32 particles with the inverse-cube repulsion 1/r³ in a periodic 2D cell

32 identical classical particles lie in a periodic cell of area 32, which is a 1 : √2 rectangle. They and their images interact by v(r) = 1/r³. Enclose e₀, the least value of the energy per particle e.

Bounds, including those on the frustration, are rounded outwards (lower ones down, upper ones up). Gaps come from the printed bounds.

The edges are 4.757, 6.727, and the wave exp(2πik·x) with indices (n₁ n₂) has k² = q/45.255, where q = 2n₁² + n₂². Take Ewald's split v = s + w with s = ∫ exp(−τr²) τ^(1/2) dτ/Γ(3/2) over τ > π, and let a hat denote the Fourier transform. Then e = b + ½ Σ s(r) + ½ Σ m ŵ(k). The first sum is over a particle's partners and images, averaged over particles, and the second over k ≠ 0, with m = |Σ exp(2πik·x)|²/1024. The constant is b = [ŵ(0) − w(0)]/2 = 4.18879. Both sums are nonnegative, so e₀ ≥ 4.188.

A Bravais lattice fits if its reciprocal basis has integer indices with determinant ±32. The best found are:
basis | q | first three r (partners) | ½ Σ s | ½ Σ m ŵ | e, at most
(4 −4) (1 7) | 48, 51 | 1.03 (2), 1.062 (2), 1.142 (2) | 0.16275 | 0.10629 | 4.4579
(4 4) (4 −4) | 48, 48 | 1.03 (4), 1.189 (2), 1.682 (2) | 0.1712 | 0.1108 | 4.4708
(2 −6) (5 1) | 44, 51 | 0.986 (2), 1.062 (2), 1.217 (2) | 0.18333 | 0.11703 | 4.4892
(2 6) (4 −4) | 44, 48 | 0.986 (2), 1.03 (2), 1.296 (2) | 0.1945 | 0.1231 | 4.5064
None of 304 numerical descents beats the first.

Following Delsarte and Yudin, move a function g(x) = Σ g_k cos(2πk·x)/32 from the first sum to the second. Both stay nonnegative if g lies below s summed over images and g_k ≥ −ŵ(k), and the bound rises by [g₀ − g(0)]/2. Linear programs find g, and Taylor bounds on boxes prove the inequality. Gaps are relative to the 0.269 between b and the upper bound. Unused waves have g_k = 0, so their ½ Σ m ŵ is dropped, which is listed for the best trial on the same scale. The relaxed (dual) optimum can give an unused wave an impossible m ≤ −0.002, and the first with k² < 5.5 is named.
q up to | waves | lower bound | gap | dropped | violated | seconds
12 | 30 | 4.216 | 90% | 40% | m(0 4) = −0.25 | 0.08
27 | 64 | 4.316 | 53% | 40% | m(2 5) = −0.42 | 0.2
50 | 108 | 4.340 | 44% | 21% | m(5 4) = −0.15 | 0.3
100 | 226 | 4.4461 | 4.4% | under 0.1% | m(7 2) = −0.12 | 0.5
152 | 336 | 4.4492 | 3.2% | under 0.1% | m(9 1) = −0.074 | 0.96
228 | 514 | 4.4494 | 3.2% | under 0.1% | m(2 15) = −0.0051 | 0.9
So 4.4494 ≤ e₀ ≤ 4.4579.

Some waves of the best certificate, with m averaged over those related by symmetry (uncertified; 0 means zero within the solvers' tolerance):
indices | number | q | k | ŵ | ŵ + g_k | m, relaxed | m, trial
(0 1) | 2 | 1 | 0.149 | 7.56 | 8.17 | 0 | 0
(1 0) | 2 | 2 | 0.210 | 5.97 | 6.52 | 0 | 0
(1 1) | 4 | 3 | 0.257 | 4.93 | 5.42 | 0 | 0
(0 6) | 2 | 36 | 0.892 | 0.139 | 0.0515 | 0 | 0
(4 2) | 4 | 36 | 0.892 | 0.139 | 0.0497 | 0 | 0
(1 6) | 4 | 38 | 0.916 | 0.116 | 0.0310 | 0 | 0
(4 3) | 4 | 41 | 0.952 | 0.0894 | 0.015 | 0 | 0
(3 5) | 4 | 43 | 0.975 | 0.0751 | 0.0044 | 0 | 0
(2 6) | 4 | 44 | 0.986 | 0.0689 | 0 | 0.034 | 0
(4 4) | 4 | 48 | 1.030 | 0.0489 | 0 | 0.16 | 0.50
(0 7) | 2 | 49 | 1.041 | 0.0449 | 0 | 0.054 | 0
(5 0) | 2 | 50 | 1.051 | 0.0413 | 0 | 0.075 | 0
(1 7) | 4 | 51 | 1.062 | 0.0379 | 0 | 0.26 | 0.50
(5 1) | 4 | 51 | 1.062 | 0.0379 | 0 | 0.17 | 0
(3 6) | 4 | 54 | 1.092 | 0.0295 | 0 | 0.34 | 0
(5 2) | 4 | 54 | 1.092 | 0.0295 | 0 | 0.26 | 0
(2 7) | 4 | 57 | 1.122 | 0.0229 | 0 | 0.12 | 0
(4 5) | 4 | 57 | 1.122 | 0.0229 | 0 | 0.11 | 0
(5 3) | 4 | 59 | 1.142 | 0.0194 | 0.00045 | 0 | 0.50
(0 8) | 2 | 64 | 1.189 | 0.0129 | 0.0048 | 0 | 0
Over all waves, and from unrounded values, the trial's ½ Σ (ŵ + g_k) m is 7% of the gap, with 5% from (5 3), and its pairs' s − g is the rest.

The infinite triangular crystal has e = 4.4464. This cell provably frustrates it, by between 0.0030 and 0.012 per particle.